Two fermions and an impurity in a one-dimensional trap

Two identical fermions A of mass 3 and an atom B of mass 1 move on a continuous line, each in a harmonic trap with ħ = ω = 1. Pairs repel by gδ(x − x′), with g(AB) = 2. E is the third level of even parity of the internal motion, without the centre of mass's ½.

Bounds are rounded outwards (lower ones down, upper ones up). Gaps come from the printed numbers.

In mass-scaled coordinates this is a plane oscillator, where a pair of reduced mass μ makes a δ line of strength γ = g√μ: 2√(3/4) = 1.7321 for AB. Each ordering fills a wedge of angle φ, with cos²φ = (3/2) × (3/4)/3² = 1/8 (69.295°) for AAB and cos²φ = (3/4) × (3/4)/1² = 9/16 (41.410°) for ABA. Free levels are 3, 5, 5, 7, 7, 7, 9, 9, …, and hard cores on all three pairs give 1 + 360°/69.295° in AAB, so 5 ≤ E ≤ 6.196.

In the free states with (3, 1) and (1, 3) quanta along and across AA, √π V = 2 × 1.7321 × [[0.3170, −0.1188], [−0.1188, 0.5221]] ≈ [[1.098, −0.412], [−0.412, 1.809]], with eigenvalues 0.909 and 1.998, so first order estimates 5 + 1.998/√π = 6.127.

Weinstein weakens each line by letting it act on only n Hermite modes. With G their free resolvent, each negative eigenvalue of 1/γ + G(ε) is a level lifted above ε. Take ε = 5.17 and the mode exp(−x²/2), which leaves 4.67 for the motion across. On one line G = Γ(−2.085)/2Γ(−1.585) = −1.1927. Between lines √π G = Σⱼ C(2j, j) 4⁻ʲ cos²ʲφ/(2j + 1 − ε):
AB and the other AB: −1/4.17 − (9/32)/2.17 − (243/2048)/0.17 + 0.0556/1.83 + 0.0274/3.83 + …, so the whole series gives G = −0.5788.
On the normalized difference of the AB modes, 1/γ + G = 0.5774 − 1.1927 + 0.5788 ≈ −0.037. Of three free levels under 5.17, two can stay, so E ≥ 5.17. At 5.22, 0.161 lifts zero of three, too few.

Rayleigh–Ritz with polynomials in each wedge's polar coordinates gives upper bounds. Gaps are relative to the shift from 5, about 0.685.
n | trial functions | lower | upper | gap | time
1 | hard cores | 5.17 | 6.20 | 150% | 20 ms
2 | hard cores | 5.53 | 6.20 | 98% | 30 ms
4 | 36 | 5.6847 | 5.6871 | 0.35% | 30 ms
8 | 78 | 5.6847249 | 5.6847273 | 0.00035% | 50 ms
16 | 170 | 5.68472494 | 5.68472497 | 4.4×10⁻⁶% | 0.095 s
So 5.68472494 ≤ E ≤ 5.68472497.

The same methods enclose the other low levels of this symmetry.
level | free | bounds (lower at n = 8) | all cores hard
lowest | 3 | [3.324776, 3.324778] | 1 + 180°/69.295° ≈ 3.598 in AAB
second | 5 | [5.293524, 5.293531] | 3 + 180°/69.295° ≈ 5.598 in AAB
fourth | 7 | [7.270758, 7.270777] | 5 + 180°/69.295° ≈ 7.598 in AAB
fifth | 7 | [7.563783, 7.563786] | 3 + 360°/69.295° ≈ 8.195 in AAB
sixth | 7 | [7.743343, 7.743347] | 1 + 540°/69.295° ≈ 8.793 in AAB

Scaling all couplings:
g(AB) | lower at n = 16 | upper
0.2 | 5.1074429 | 5.1074430
1 | 5.4392161 | 5.4392162
4 | 5.9059294 | 5.9059295
20 | 6.1358024 | 6.1358025